Lattice gas on the star lattice, with a hard core, V₃, V₄ and V₅

The infinite star lattice has sites (0,−5), (−5,0), (5,0), (3,1), (1,3), (0,5), repeated with periods (4,4) and (−4,8), with metric R² = x² + xy + y². Each site has an occupation n = 0 or 1, and H = Σ V nᵢnⱼ, counting each pair once, with couplings labelled by symmetry class. No two particles may form a pair of class 1 or 2.

class | R² | example | pairs per site
1 | 3 | (5,0) to (3,1) | 1
2 | 4 | (3,1) to (1,3) | 1/2
3 | 13 | (5,0) to (1,3) | 2
4 | 25 | (5,0) to (0,5) | 1
5 | 27 | (7,0) to (1,3) | 1

Bound the least energy per site E₀ at each density θ from 0 to close packing, for (V₃, V₄, V₅) = (12, 12, 11), (10, 1, 2), (6, 3, −1) and (6, 3, 2).

With spatial averages θ = ⟨n⟩ and P = ⟨nᵢnⱼ⟩, the energy per site is E = 2V₃P₃ + V₄P₄ + V₅P₅. An inequality that holds in every state of a small cluster can be averaged over all the cluster's symmetry images. That makes it a linear constraint on these moments in any configuration, periodic or not. Below, a, b, c, … are the values on a cluster's sites, in order, and brackets give the classes of their pairs. Coexisting domains of two structures attain the chord between their points (θ, E). Kanamori's method proves a chord to be E₀ by writing E minus the chord as a sum of nonnegative terms.

For (12, 12, 11), E = 24P₃ + 12P₄ + 11P₅. A search of periodic cells suggests these structures, with moments (θ, P₃, P₄, P₅):
I: the empty lattice; (0, 0, 0, 0); E = 0
II: particles only where 2x + y ≡ 4 mod 6 (6-site cell); (1/6, 0, 0, 0); E = 0
III: particles only where 7x + 2y ≡ 1, 17 mod 18 (18-site cell); (2/9, 0, 0, 1/9); E = 11/9
IV: particles only where 3x + y ≡ 1, 7 mod 8 (12-site cell); (1/3, 1/6, 0, 0); E = 4

Chord I–II is exact, as E = 24P₃ + 12P₄ + 11P₅ ≥ 0.
On the 6-site cluster a (4,−3), b (4,−1), c (5,0), d (7,0), e (3,1), f (1,3) [ab, bc, be, cd, ce, ef excluded; ac, ae, bd, bf, cf, de in class 3; ad, af, df in 5], the integer N = a+b+c+d+e+f has ⟨N⟩ = 6θ and ⟨N²⟩ = 6θ + 12P₃ + 6P₅, so (N−1)(N−2) ≥ 0 gives L₁ = 1 − 6θ + 6P₃ + 3P₅ ≥ 0.
Chord II–III is exact, as E − (22θ − 11/3) = (11/3)L₁ + 2P₃ + 12P₄ ≥ 0.
On the 5-site cluster a (4,−1), b (5,0), c (7,0), d (3,1), e (1,3) [ab, ad, bc, bd, de excluded; ac, ae, be, cd in 3; ce in 5], N = a+b+c+d+e has ⟨N⟩ = 5θ and ⟨N²⟩ = 5θ + 8P₃ + 2P₅, so (N−1)(N−2) ≥ 0 gives L₂ = 1 − 5θ + 4P₃ + P₅ ≥ 0.
Chord III–IV is exact, as E − (25θ − 13/3) = (10/3)L₁ + L₂ + 12P₄ ≥ 0.
On (4,−1), (5,0), (3,1) [all pairs excluded], only one particle fits, so L₃ = 1 − 3θ ≥ 0.
Also 1/3 − θ = (1/3)L₃, so IV is close-packed.

So at chemical potential μ the ground state has θ = 1/6 for 0 < μ < 22 and θ = 2/9 for 22 < μ < 25. A linear program at fixed θ also bounds E₀, starting from the range that the one-site moment leaves each term alone (Fréchet's inequalities). The table gives its bound at the θ of II, III and IV as larger clusters are admitted, and the worst gap there, relative to |E| = 4 of IV.

θ | 1/6 | 2/9 | 1/3 | gap
each term alone (Fréchet) | 0 | 0 | 0 | 100%
plus L on ≤ 3 sites | 0 | 0 | 0 | 100%
plus L on ≤ 5 sites | 0 | 2/3 | 4 | 14%
plus L on ≤ 6 sites | 0 | 11/9 | 4 | 0

For (10, 1, 2), E = 20P₃ + P₄ + 2P₅. The candidates are:
I: θ = 0, E = 0
II: θ = 1/6, E = 0
III: θ = 2/9, E = 2/9
V: particles only where 4x − y ≡ 1, 5, 19, 23, 28, 44 mod 48 (24-site cell); (1/4, 0, 1/6, 1/4); E = 2/3
VI: particles only where 7x + y ≡ 1, 2, 10, 18, 19 mod 24 (36-site cell); (5/18, 1/18, 0, 1/6); E = 13/9
IV: θ = 1/3, E = 10/3

Chord I–II is exact, as E = 20P₃ + P₄ + 2P₅ ≥ 0.
Chord II–III is exact, as E − (4θ − 2/3) = (2/3)L₁ + 16P₃ + P₄ ≥ 0.
On a (1,−4), b (3,−4), c (−1,−3), d (4,−3), e (−3,−1), f (4,−1), g (5,0), k (−4,1), l (3,1), m (−4,3), o (1,3), p (−3,4), r (−1,4), s (−5,5), t (0,5), add these lines, whose means follow the arrows:
  −(d + f + k + m) − 3(g + s) − 5(l + o + p + r) − 6t → −36θ
  6(lt + pt) + 4(go + lr + op + rs) + 2(dg + ks) + ae + bc + dl + fo + kp + mr → 38P₃
  3(gt + st) + ak + cd − (fr + mo) → 6P₄
  2lp − (af + cm) → 0, in class 5
  gr + os − (bg + es) → 0, in a further class 6, with R² = 28
  am + bk + cf + de − (dr + fp + ko + lm) → 0, in a further class 7, with R² = 39
  gp + ls − (ag + cs) → 0, in a further class 8, with R² = 48
Over 948 allowed states the least sum is −8, so L₄ = 4 − 18θ + 19P₃ + 3P₄ ≥ 0.
Chord III–V is exact, as E − (16θ − 10/3) = 2L₂ + (1/3)L₄ + (17/3)P₃ ≥ 0.
On a (4,−1), b (5,0), c (3,1), d (1,3) [ab, ac, bc, cd excluded; ad, bd in 3], N = a+b+c+d has ⟨N⟩ = 4θ and ⟨N²⟩ = 4θ + 4P₃, so (N−1)(N−2) ≥ 0 gives L₅ = 1 − 4θ + 2P₃ ≥ 0.
On a (1,−4), b (3,−4), c (−1,−3), d (4,−3), e (−3,−1), f (4,−1), g (−4,1), k (3,1), l (−4,3), m (1,3), o (−3,4), p (−1,4), add:
  ag + bk + cd + eo + fp + lm → 6P₄
  −2(af + be + cl + dm + gp + ko) → −12P₅
Over 322 allowed states the least sum is −2, so L₆ = 1 + 3P₄ − 6P₅ ≥ 0.
Chord V–VI is exact, as E − (28θ − 19/3) = 4L₂ + 2L₅ + (1/3)L₆ ≥ 0.
Chord VI–IV is exact, as E − (34θ − 8) = 2L₂ + 6L₅ + P₄ ≥ 0.
So θ = 1/6 for 0 < μ < 4, θ = 2/9 for 4 < μ < 16, θ = 1/4 for 16 < μ < 28 and θ = 5/18 for 28 < μ < 34. At θ = 1/3 the linear program's bound, with Fréchet's inequalities always kept, drops from 10/3 to 8/3 without L₅. No other single L matters there.

For (6, 3, −1), E = 12P₃ + 3P₄ − P₅. The candidates are:
I: θ = 0, E = 0
VII: particles only at (3,1), (−3,4), (0,7), with periods (12,0), (0,12) (18-site cell); (1/6, 0, 0, 1/6); E = −1/6
VIII: particles only at (0,−5), (4,−3), (−8,−1), (7,0), (−4,1), (1,3), (9,4), (−1,9), with periods (16,−8), (4,16) (36-site cell); (2/9, 0, 0, 1/6); E = −1/6
VI: θ = 5/18, E = 1/2
IX: particles only where 5x + y ≡ 4, 8, 11, 19 mod 24 (12-site cell); (1/3, 1/6, 0, 1/6); E = 11/6

On (7,0), (1,3) [in class 5], L₇ = ⟨b(1−a)⟩ = θ − P₅ ≥ 0.
Chord I–VII is exact, as E + θ = L₇ + 12P₃ + 3P₄ ≥ 0.
Chord VII–VIII is exact, as E + 1/6 = (1/6)L₆ + 12P₃ + (5/2)P₄ ≥ 0.
On a (0,−5), b (1,−4), c (3,−4), d (−1,−3), e (4,−3), f (−3,−1), g (4,−1), k (−5,0), l (5,0), m (−4,1), o (3,1), p (−4,3), r (1,3), s (−3,4), t (−1,4), u (0,5), add:
  −(b + c + e + g + m + p + s + t) − 3(a + k + l + u) − 4(d + f + o + r) → −36θ
  4(af + dk + lr + ou) + 2(ac + bf + cd + dm + el + eo + fp + gr + kp + ot + rs + su) − (be + cg + ms + pt) → 36P₃
  3(ak + lu) → 6P₄
  cf + dp + er + os − 2(bg + mt) → 0, in class 5
  am + bk + gu + lt − (ae + cl + ks + pu) → 0, in class 6
  ap + ck + eu + ls − (ag + bl + kt + mu) → 0, in class 8
Over 1,367 allowed states the least sum is −8, so L₈ = 4 − 18θ + 18P₃ + 3P₄ ≥ 0.
Chord VIII–VI is exact, as E − (12θ − 17/6) = (1/6)L₆ + (2/3)L₈ + (1/2)P₄ ≥ 0.
Chord VI–IX is exact, as E − (24θ − 37/6) = 6L₅ + (1/6)L₆ + (5/2)P₄ ≥ 0.
So θ = 1/6 for −1 < μ < 0, θ = 2/9 for 0 < μ < 12 and θ = 5/18 for 12 < μ < 24. At θ = 1/3 the linear program's bound drops from 11/6 to 4/3 without L₅ and 5/3 without L₆. No other single L matters there.

For (6, 3, 2), E = 12P₃ + 3P₄ + 2P₅. The candidates are:
I: θ = 0, E = 0
II: θ = 1/6, E = 0
III: θ = 2/9, E = 2/9
VI: θ = 5/18, E = 1
IV: θ = 1/3, E = 2

Chord I–II is exact, as E = 12P₃ + 3P₄ + 2P₅ ≥ 0.
Chord II–III is exact, as E − (4θ − 2/3) = (2/3)L₁ + 8P₃ + 3P₄ ≥ 0.
Chord III–VI is exact, as E − (14θ − 26/9) = 2L₂ + (2/9)L₈ + (7/3)P₄ ≥ 0.
Chord VI–IV is exact, as E − (18θ − 4) = 2L₂ + 2L₅ + 3P₄ ≥ 0.
So θ = 1/6 for 0 < μ < 4, θ = 2/9 for 4 < μ < 14 and θ = 5/18 for 14 < μ < 18. At θ = 1/3 the linear program's bound drops from 2 to 11/6 without L₅. No other single L matters there.

The searches whose results were kept took 0.7 s.